A one-dimensional complex ABC with contact forces

The real line holds one particle A of mass 4 and charge −1, one particle B of mass 9 and charge −1 and one particle C of mass 4 and charge 6. H = Σpᵢ²/2mᵢ + Σgᵢⱼδ(xᵢ − xⱼ) over three pairs (ħ = 1), with the charges' products g(AB) = 1, g(AC) = −6 and g(BC) = −6. Is ABC stable, and where is the bottom E of its spectrum?

Decimal bounds, including those on the margin of stability, are rounded outwards (lower ones down, upper ones up). Percentages come from the printed bounds.

A pair of reduced mass μ has the cusp exp(−κ|x|), with κ = −μg: κ(AB) = −1 × 36/13 = −36/13, κ(AC) = 6 × 2 = 12 and κ(BC) = 6 × 36/13 = 216/13. So AC is bound at −½ × 12 × 6 = −36 and BC is bound at −½ × 216/13 × 6 = −648/13.

Hall–Post: the internal kinetic energy is the sum of the pairs' relative ones with weights (mᵢ + mⱼ)/17, and each weight divides that pair's energy. Dropping the AB repulsion leaves E ≥ −36/(8/17) − (648/13)/(13/17) = −47889/338 ≥ −141.6835.

Barta: E is at least the least Hψ/ψ of any positive ψ. The product ψ of the three cusps cancels every δ, and decays in each gap at the rate a = Σκ of the pairs spanning it. With vᵢ = −∂ᵢ ln ψ/mᵢ, the three orderings up to reflection have
ordering | a | v | Hψ/ψ = −Σ½mv² | probability
ABC | 120/13, 372/13 | −30/13, −28/13, 93/13 | −1800/169 − 3528/169 − 17298/169 = −22626/169 | 15/56
ACB | 120/13, 180/13 | −30/13, −15/13, 20/13 | −1800/169 − 450/169 − 1800/169 = −4050/169 | 31/56
BAC | 180/13, 372/13 | −20/13, −48/13, 93/13 | −1800/169 − 4608/169 − 17298/169 = −23706/169 | 5/28
The least value, in BAC, proves E ≥ −23706/169 ≥ −140.2722. The probabilities go as 1/Πa, and averaging gives E ≤ −6750/91 ≤ −74.1758.

The v need not be a gradient. Squaring ∂ᵢ + mᵢvᵢ proves E ≥ −max Σ½mv² whenever the separation speeds of two neighbours, before and after their exchange, add up to at least −2g: −2 for AB, 12 for AC and 12 for BC. The optimum rounds to this, with v reversed and negated in mirror images.
ordering | v | Σ½mv²
ABC | −1.87, −1.75, 5.8 | 88.05505
ACB | −4.82, −1.6, 2.85 | 88.13605
BAC | −1.07, −3.19, 5.59 | 88.00045
In ABC, for instance, AB has 0.12 − 2.12 = −2 with BAC and BC has 7.55 + 4.45 = 12 with ACB. Hence E ≥ −88.13605.

For an upper bound, let the rate in a gap depend freely on the two groups that it separates: a = 13 for A–BC, 18.3 for B–AC and 25.8 for C–AB.
ordering | probability | v | Σ½mv² | contacts Σga
ABC | 0.3205 | −3.25, −64/45, 6.45 | 113.4 | 13 − 154.8 = −141.8
ACB | 0.4518 | −3.25, −1.325, 61/30 | 43.24 | −78 − 109.8 = −187.8
BAC | 0.2277 | −61/30, −1.875, 6.45 | 108.8 | 18.3 − 154.8 = −136.5
The unrounded entries give E ≤ −80.7059, and sums of 3, 8 and 24 such functions give −81.8335, −82.7045 and −82.8665 (0.68 s).

Against E ≤ −82.8665, relative gaps are 71% for Hall–Post, 69% for Barta and 6.3% for the unrounded v, whose bound is −88.0665 (5 ms). Dropping the AB repulsion lowers that to −94.732. Uncertified, the optimum's multipliers (and the trial state) give probability 0.337 (0.415) to ACB, 0.373 (0.345) to ABC and 0.290 (0.240) to BAC, while ⟨δ⟩ is 5.58 (7.68) for AB, 12.99 (12.10) for AC and 17.30 (16.80) for BC.

Thresholds are −648/13 for A + BC, −36 for B + AC and 0 for C + AB. So ABC is stable, by at least 33.0203 and at most 38.2204, against A + BC.